Freezing one spin at a time: a lower bound for a 12-site piece of the triangular lattice in the attractive Hubbard model

The sites, with one orbital each, lie on a triangular grid:

   1   2       3
 4   5   6   7   8   9
  10  11          12

The 19 nearest-neighbour bonds are 1–2, 4–5–6–7–8–9, 10–11, 1–4, 1–5, 2–5, 2–6, 3–7, 3–8, 4–10, 5–10, 5–11, 6–11, 8–12 and 9–12. The Hamiltonian is H = −t Σ hᵢⱼ + U Σ nᵢ↑nᵢ↓, where hᵢⱼ = Σσ (c†ᵢσ cⱼσ + h.c.) hops along a bond. Here t = 1 and U = −2, so energies are in units of t.

We bound E₀, the lowest energy of this finite lattice model with 12 electrons, from below using only 12×12 matrices.

Bounds are rounded outwards (lower ones down, upper ones up), unless marked “about”. Gaps and percentages come from the printed numbers.

The one-electron levels are −3.690, −2.602, −1.335, −1, −0.767, 0.622, 1 (twice), 1.326, 1.549, 1.720 and 2.177, so 12 free electrons close a shell below a gap of 0.378. Minimizing the one-body part and the interaction separately gives about −29.54. From above, the best determinant found gives −23.975 and a Lanczos vector of spin 0 over 853,776 determinants gives E₀ ≤ −24.601, a correlation energy of 0.626.

Every multiplet has a state with six electrons of each spin. Write H = H↑ + H↓, where H↑ has the up spins' one-body terms and half of the interaction. The down electrons don't move in H↑ (a Falicov–Kimball model), so its minimum is found by freezing them on six sites, lowering those by 1, and filling the lowest six levels. H↓ has the same minimum. There are 924 patterns, in 408 symmetry classes, and all were bounded in interval arithmetic in 0.02 s. These are the lowest eight and the highest two. A bond is cut if just one of its ends holds a frozen electron.

frozen on | equivalent patterns | bonds cut | moving electrons there | energy ≥
{2, 3, 4, 6, 7, 11} | 1 | 10 | 4.03 | −12.5819
{2, 3, 4, 7, 9, 11} | 2 | 14 | 4.19 | −12.5711
{2, 3, 4, 6, 9, 11} | 2 | 13 | 4.12 | −12.5243
{2, 3, 4, 6, 7, 9} | 4 | 11 | 3.99 | −12.5019
{2, 3, 4, 6, 7, 10} | 2 | 10 | 3.93 | −12.4960
{2, 3, 4, 7, 8, 11} | 1 | 12 | 4.08 | −12.4956
{2, 3, 6, 7, 9, 11} | 2 | 9 | 4.01 | −12.4800
{2, 3, 4, 6, 9, 10} | 4 | 13 | 4.10 | −12.4766
{1, 2, 4, 5, 8, 9} | 4 | 9 | 3.57 | −11.8880
{3, 5, 7, 8, 9, 12} | 1 | 7 | 3.27 | −11.8544

With {2, 3, 4, 6, 7, 11} frozen, the filled levels are −4.234, −3.077, −1.944, −1.618, −1.368 and −0.341, and the next is 0.589. Before rounding, the filled levels add up to the table's first energy, so E₀ ≥ 2×(−12.5819) = −25.1638. That closes 89% of the distance from −29.54 to the upper bound and leaves 90% of the correlation energy.

Nothing yet makes the frozen and the moving electrons share one density, as the two spins do at Sᶻ = 0 in any multiplet. Adding Σ wᵢ(nᵢ↑ − nᵢ↓) to H↑ and subtracting it from H↓ leaves H unchanged, and keeps the halves mirror images. A moving electron now pays wᵢ and a frozen one −wᵢ. The table gives mean densities per spin and site for the pattern above, each rounded on its own, and tuned values of w, with w₁ = 0.

equivalent sites | frozen | moving | trial state | w
1, 10 | 0 | 0.29 | 0.43 | 0
2, 11 | 1 | 0.66 | 0.54 | −0.06
3 | 1 | 0.79 | 0.77 | −0.07
4 | 1 | 0.68 | 0.63 | −0.09
5 | 0 | 0.27 | 0.29 | 0.2
6 | 1 | 0.59 | 0.55 | 0
7 | 1 | 0.65 | 0.65 | −0.07
8 | 0 | 0.34 | 0.35 | 0.12
9, 12 | 0 | 0.39 | 0.40 | 0.03

lowest patterns now | bonds cut | filled levels' sum ≥ | Σw over the pattern | energy ≥
{2, 3, 4, 6, 8, 11} | 13 | −12.5563 | −0.16 | −12.3963
{2, 3, 4, 7, 9, 11} | 14 | −12.7140 | −0.32 | −12.3940
{1, 6, 8, 9, 10, 12} | 12 | −12.2139 | 0.18 | −12.3939
{2, 3, 5, 7, 9, 11} | 13 | −12.4229 | −0.03 | −12.3929
{2, 3, 4, 7, 8, 11} | 12 | −12.6228 | −0.23 | −12.3928
{2, 4, 6, 8, 9, 10} | 13 | −12.3926 | 0 | −12.3926

So E₀ ≥ 2×(−12.3963) = −24.7926, and the gap shrinks by 66%, to 31% of the correlation energy. For other U and electron numbers N the same steps give:

U | N | a lowest pattern at w = 0 | bonds cut | E₀ ≥ | with tuned w | E₀ ≤ (determinant)
−4 | 12 | {2, 3, 4, 7, 9, 11} | 14 | −34.149 | −33.649 | −31.481
0.5 | 12 | {1, 5, 8, 9, 10, 12} | 10 | −16.359 | −16.062 | −15.981
2 | 12 | {1, 5, 8, 9, 10, 12} | 10 | −13.164 | −12.573 | −11.412
4 | 12 | {1, 5, 6, 8, 9, 10} | 14 | −10.149 | −9.303 | −6.551
8 | 12 | {1, 5, 6, 8, 9, 10} | 14 | −6.621 | −6.009 | −3.458
16 | 12 | {1, 5, 6, 8, 9, 10} | 14 | −3.629 | −3.369 | −1.746
−2 | 6 | {4, 6, 8} | 11 | −17.799 | −17.553 | −16.975
−2 | 8 | {1, 6, 8, 10} | 14 | −21.133 | −20.870 | −20.080
−2 | 10 | {1, 3, 6, 9, 10} | 14 | −24.042 | −23.862 | −23.000
−2 | 14 | {2, 3, 4, 7, 9, 11, 12} | 14 | −25.823 | −25.463 | −24.651
−2 | 16 | {1, 2, 3, 7, 9, 10, 11, 12} | 13 | −26.320 | −25.831 | −25.125
−2 | 18 | {1, 2, 3, 4, 7, 9, 10, 11, 12} | 12 | −26.341 | −25.815 | −25.367